Two electrons in a plane and a fixed charge of −2 in a trap, odd under reflection: a lower bound from the local energy, built term by term

Electrons 1 and 2 move in the xy plane around a fixed centre of charge −2. Their distances from it are a and b, and from each other u, and ∇ acts on the coordinates of both. A harmonic trap of frequency 1.5 pulls both towards the centre. E is the lowest level with orbital angular momentum 0 whose spatial wave function is odd under y → −y. In atomic units
  H = −∇²/2 + V, with V = 2/a + 2/b + 1/u + 9a²/8 + 9b²/8.
A large variational calculation gives E ≈ 10.52745 (computed). The task is to prove a lower bound without a basis set.

Use Hylleraas's coordinates s = a + b, t = a − b and u. Let p = ab, and let c = (a² + b² − u²)/(2ab) be the cosine of the angle at the centre. So V = 1/u + 2s/p + 9s²/16 + 9t²/16, and the configurations are |t| ≤ u ≤ s. The Cartesian coordinates x₁, y₁, x₂, y₂ are measured from the centre. The lowest state is unique and has no nodes beyond those that its symmetry forces, so it is χ times a function of s, t and u that is even in t, where χ = x₁y₂ − y₁x₂. As ∇²χ = 0, ∇²(χf) = χΔf, where Δf = ∇²f + 2∇χ·∇f/χ. Then
  |∇s|² = 2, |∇t|² = 2, |∇u|² = 2, ∇s·∇t = 0, ∇s·∇u = s(1 − c)/u, ∇t·∇u = t(1 + c)/u, Δs = 3s/p, Δt = −3t/p, Δu = 6/u.

The local energy of φ = χ exp(−S) is
  W = Hφ/φ = V + ΔS/2 − |∇S|²/2.
For any state ψ of this form, integration by parts gives ⟨ψ|H − W|ψ⟩ = ∫|∇ψ − ψ∇φ/φ|²/2 ≥ 0, so E ≥ inf W (Barta's inequality). Here S must be finite inside the region. It may have cusps, but no kink across a surface, which would add a delta function to W. W is concave in the coefficients of S, so optimizing them is a convex problem with one constraint for each configuration, and only a few constraints are active. Adding a multiple of f to S changes W at the rate Δf/2 − ∇S·∇f. It can raise the best bound by at most its coefficient times the sum of these rates, weighted by the active constraints' Lagrange multipliers. Limits are for ε → 0⁺. Where W diverges, the constraint is that its leading coefficient is not negative, and the rates are those of that coefficient. The rates use the printed coefficients. Multipliers and optimized values are only computed. The multipliers add up to 1, apart from those where W diverges, and negligible ones are left out. “Proved” means that W ≥ the bound, with its denominators cleared, was verified rigorously for all configurations by Bernstein subdivision. Proved bounds are rounded down, and the gaps and their percentages come from the bounds and E as printed.

Start with S = αs + βu + γ(a² + b²), for which
  W = (3β + 1)/u + 8γ − β² + (3α + 4)s/(2p) + 9s²/16 + 9t²/16 − (α + γa + γb)² − (γa − γb)² − βs(1 − c)(α + γa + γb)/u − βt(1 + c)(γa − γb)/u.
With γ = 0.75, β = −0.15 and α = −0.5, E ≥ 10.2 is proved, which leaves a gap of 0.33 to the computed E.
At the optimum, the active constraints are:
  (1) s = 2.46, t = 0, u = 1.81 (95° apart as seen from the centre): multiplier 1
  (2) s = 1/ε, t = 0, u = 1/ε (both far away, in line on opposite sides of the centre): ε²W → 9/16 − γ², multiplier 1.3
Constraint (1) lies on t = 0, where
  W = −β²(s² − u²)/s² + 2(3α + 4)/s + (3β + 1)/u + 8γ + 9s²/16 − (α + βu/s + γs)².

Each new term comes from a scan of simple ones, with constants sized from the variational wave function. Every candidate in turn is added, with all the coefficients roughly optimized, and one is picked by how much of the gap it closes, with a penalty for a long Δf. The other candidates shown are sampled afterwards, favouring those that gain, but leaving out any that beat it or nearly tie. Pairs of the candidates shown are tried too, though some may be skipped. A pair is kept only if it looks clearly better than those tried that include the term picked and have no tiny coefficient. The search also tries dropping a term that it added earlier, or changing any constant in it. These tries are reported only when they are adopted.

Round 1. About 100 candidates are tried for a term δf, including these:
  f = t²/(2 + s²), Δf = 4/(2 + s²) − 6t²/(p(2 + s²)) − 4t²/(2 + s²)² − 6s²t²/(p(2 + s²)²) + 16s²t²/(2 + s²)³.
  f = ln(5 + a²) + ln(5 + b²), Δf = 8/(5 + a²) − 4a²/(5 + a²)² + 8/(5 + b²) − 4b²/(5 + b²)².
  f = t²/(3 + s)³, Δf = 4/(3 + s)³ − 6t²/(p(3 + s)³) − 9st²/(p(3 + s)⁴) + 24t²/(3 + s)⁵.
  f = ln(0.5 + a²) + ln(0.5 + b²), Δf = 8/(0.5 + a²) − 4a²/(0.5 + a²)² + 8/(0.5 + b²) − 4b²/(0.5 + b²)².
  f = ln(1 + a) + ln(1 + b), Δf = 3/(a(1 + a)) − 1/(1 + a)² + 3/(b(1 + b)) − 1/(1 + b)².
  f = u²/(10 + s)³, Δf = 16/(10 + s)³ − 12s(1 − c)/(10 + s)⁴ − 9su²/(p(10 + s)⁴) + 24u²/(10 + s)⁵.
With all the coefficients optimized again:
  f | rates at (1), (2) | weighted sum | best δ | bound
  t²/(2 + s²) | 0.25, 0 | 0.25 | 0.61 | 10.35
  ln(5 + a²) + ln(5 + b²) | 0.15, 0 | 0.15 | 1.4 | 10.43
  t²/(3 + s)³ | 0.012, 0 | 0.012 | 13 | 10.35
  ln(0.5 + a²) + ln(0.5 + b²) | −0.54, 0 | −0.54 | −0.40 | 10.38
  ln(1 + a) + ln(1 + b) | −0.21, 0 | −0.21 | −1.5 | 10.45
  u²/(10 + s)³ | 0.00047, 0 | 0.00047 | 33 | 10.22
Keep ln(1 + a) + ln(1 + b), so that S = αs + βu + γ(a² + b²) + δ(ln(1 + a) + ln(1 + b)).
With δ = −1.5, γ = 0.727, β = −0.14 and α = 0.171, E ≥ 10.453 is proved, which leaves a gap of 0.074.
At the optimum, the active constraints are:
  (1) s = 1.93, t = 0.02, u = 1.93 (in line on opposite sides of the centre): multiplier 0.52
  (2) s = 3.5, t = 0, u = 1.8 (62° apart as seen from the centre): multiplier 0.44
  (3) s = 1.8, t = 1.1, u = 1.8 (in line on opposite sides of the centre): multiplier 0.04

Round 2. About 100 candidates are tried for a term ηf, including these:
  f = su, Δf = 2s(4 − c)/u + 3su/p.
  f = s², Δf = 4 + 6s²/p.
  f = t²/(1 + t²), Δf = 4/(1 + t²) − 6t²/(p(1 + t²)) − 20t²/(1 + t²)² + 6t⁴/(p(1 + t²)²) + 16t⁴/(1 + t²)³.
  f = s²/(3 + s), Δf = 4/(3 + s) + 6s²/(p(3 + s)) − 8s/(3 + s)² − 3s³/(p(3 + s)²) + 4s²/(3 + s)³.
  f = t⁴/s³, Δf = 24t²/s³ + 24t⁴/s⁵ − 21t⁴/(s³p).
  f = ln(2 + u), Δf = 6/(u(2 + u)) − 2/(2 + u)².
  f = ln(1 + t²), Δf = 4/(1 + t²) − 6t²/(p(1 + t²)) − 8t²/(1 + t²)².
With all the coefficients optimized again:
  f | rates at (1), (2), (3) | weighted sum | best η | bound
  su | 5.8, −4.4, 11 | 1.5 | 0.012 | 10.464
  s² | 8.82, −15.4, 17.7 | −1.5 | no gain (meaning under about 1% of what is left to gain)
  t²/(1 + t²) | 2.0, 2, −2.9 | 1.8 | 0.0046 | 10.457
  s²/(3 + s) | 1.26, −1.89, 2.82 | −0.064 | −0.13 | 10.460
  t⁴/s³ | 0.00067, 0, −3.3 | −0.13 | no gain
  ln(2 + u) | −0.011, −0.14, 0.12 | −0.063 | −0.66 | 10.495
  ln(1 + t²) | 2.0, 2, −5.4 | 1.7 | 0.0075 | 10.460
Keep ln(2 + u), so that S = αs + βu + γ(a² + b²) + δ(ln(1 + a) + ln(1 + b)) + η ln(2 + u).
With η = −0.66, δ = −1.4, γ = 0.735, β = 0.013 and α = 0.112, E ≥ 10.493 is proved, which leaves a gap of 0.034.
At the optimum, the active constraints are:
  (1) s = 2.8, t = 0, u = 2.8 (in line on opposite sides of the centre): multiplier 0.44
  (2) s = 1.52, t = 0, u = 1.52 (in line on opposite sides of the centre): multiplier 0.31
  (3) s = 3.7, t = 0, u = 1.2 (38° apart as seen from the centre): multiplier 0.25
Constraint (1) lies on s = u, t = 0, where
  W = 3(2α + β + 3)/u + 8γ + 9u²/16 + 6δ/(u(1 + 0.5u)) − δ/(1 + 0.5u)² + 3η/(u(2 + u)) − η/(2 + u)² − (α + β + γu + δ/(1 + 0.5u) + η/(2 + u))².

Round 3. About 90 candidates are tried for a term ζf, including these:
  f = s².
  f = t²/(2 + u)², Δf = 4/(2 + u)² − 6t²/(p(2 + u)²) − 4t²(5 + 2c)/(u(2 + u)³) + 12t²/(2 + u)⁴.
  f = t²u/s², Δf = 2t²(3 + 4c)/(s²u) + 4u/s² + 12t²u/s⁴ − 12t²u/(s²p).
  f = t²/(2 + s + u), Δf = 4/(2 + s + u) − 6t²/(p(2 + s + u)) − 2t²(5 + 2c)/(u(2 + s + u)²) − 3st²/(p(2 + s + u)²) + 4st²(1 − c)/(u(2 + s + u)³) + 8t²/(2 + s + u)³.
  f = ln(1 + s), Δf = 3s/(p(1 + s)) − 2/(1 + s)².
  f = ln(3 + s), Δf = 3s/(p(3 + s)) − 2/(3 + s)².
  f = su²/(3 + s² + t²).
With all the coefficients optimized again:
  f | rates at (1), (2), (3) | weighted sum | best ζ | bound
  s² | −2.38, 12.4, −19.7 | −2.1 | no gain
  t²/(2 + u)² | 0.087, 0.16, 0.20 | 0.14 | 0.12 | 10.508
  t²u/s² | 0.71, 1.3, 0.18 | 0.76 | 0.0097 | 10.501
  t²/(2 + s + u) | 0.26, 0.40, 0.29 | 0.31 | 0.033 | 10.504
  ln(1 + s) | −0.27, 1.2, −0.67 | 0.086 | 0.088 | 10.501
  ln(3 + s) | −0.16, 0.71, −0.46 | 0.035 | 0.19 | 10.501
  su²/(3 + s² + t²) | −2.8, 1.6, 1.2 | −0.44 | −0.012 | 10.497
Keep t²/(2 + u)², so that S = αs + βu + γ(a² + b²) + δ(ln(1 + a) + ln(1 + b)) + η ln(2 + u) + ζt²/(2 + u)².
With ζ = 0.12, η = −0.67, δ = −1.36, γ = 0.737, β = 0.011 and α = 0.091, E ≥ 10.508 is proved, which leaves a gap of 0.019.
At the optimum, the active constraints are:
  (1) s = 2.16, t = 0.77, u = 2.16 (in line on opposite sides of the centre): multiplier 0.45
  (2) s = 2.52, t = 0, u = 2.52 (in line on opposite sides of the centre): multiplier 0.33
  (3) s = 3.5, t = 0, u = 1.1 (37° apart as seen from the centre): multiplier 0.15
  (4) s = 4.14, t = 0.65, u = 0.65 (in line on the same side of the centre): multiplier 0.07

Round 4. About 80 candidates are tried for a term κf, including these:
  f = u²/(3 + s)³, Δf = 16/(3 + s)³ − 12s(1 − c)/(3 + s)⁴ − 9su²/(p(3 + s)⁴) + 24u²/(3 + s)⁵.
  f = t²u/(1 + s)², Δf = 2t²(5 + 2c)/(u(1 + s)²) + 4u/(1 + s)² − 6t²u/(p(1 + s)²) + 4st²(c − 1)/(u(1 + s)³) − 6st²u/(p(1 + s)³) + 12t²u/(1 + s)⁴.
  f = t²/(0.5 + u)², Δf = 4/(0.5 + u)² − 6t²/(p(0.5 + u)²) − 4t²(5 + 2c)/(u(0.5 + u)³) + 12t²/(0.5 + u)⁴.
  f = u²/s, Δf = 4(3 + c)/s + 4u²/s³ − 3u²/(sp).
  f = s².
  f = t⁴/(1 + s)⁴, Δf = 24t²/(1 + s)⁴ − 12t⁴/(p(1 + s)⁴) − 12st⁴/(p(1 + s)⁵) + 40t⁴/(1 + s)⁶.
  f = u³/(1 + s)², Δf = 30u/(1 + s)² − 12su(1 − c)/(1 + s)³ − 6su³/(p(1 + s)³) + 12u³/(1 + s)⁴.
With all the coefficients optimized again:
  f | rates at (1), (2), (3), (4) | weighted sum | best κ | bound
  u²/(3 + s)³ | −0.046, −0.042, 0.025, 0.022 | −0.029 | −0.68 | 10.5201
  t²u/(1 + s)² | −0.55, 0.41, 0.11, 0.20 | −0.082 | no gain
  t²/(0.5 + u)² | −0.18, 0.22, 0.78, −3.5 | −0.14 | −0.0035 | 10.5086
  u²/s | −2.1, −2.4, 1.9, 1.9 | −1.3 | −0.015 | 10.5210
  s² | 8.37, 1.81, −15.6, −30.3 | −0.097 | no gain
  t⁴/(1 + s)⁴ | 0.025, 0, 0, 0.0069 | 0.012 | no gain
  u³/(1 + s)² | −1.3, −1.8, 0.69, 0.36 | −1.1 | −0.015 | 10.5159
Keep u²/s, so that S = αs + βu + γ(a² + b²) + δ(ln(1 + a) + ln(1 + b)) + η ln(2 + u) + ζt²/(2 + u)² + κu²/s.
With κ = −0.015, ζ = 0.154, η = −0.775, δ = −1.33, γ = 0.741, β = 0.0542 and α = 0.0597, E ≥ 10.5209 is proved, which leaves a gap of 0.0066.
The search went further, but those steps are left out, as each gained little or was not proved.

In all, S = 0.0597s + 0.0542u + 0.741(a² + b²) − 1.33(ln(1 + a) + ln(1 + b)) − 0.775 ln(2 + u) + 0.154t²/(2 + u)² − 0.015u²/s
gives E ≥ 10.5209. The gap is 2.0% of the first one. Optimized, all the terms give 10.5210, and leaving out one that was added earlier would give:
  without ln(1 + a) + ln(1 + b): 10.352
  without ln(2 + u): 10.470
  without t²/(2 + u)²: 10.501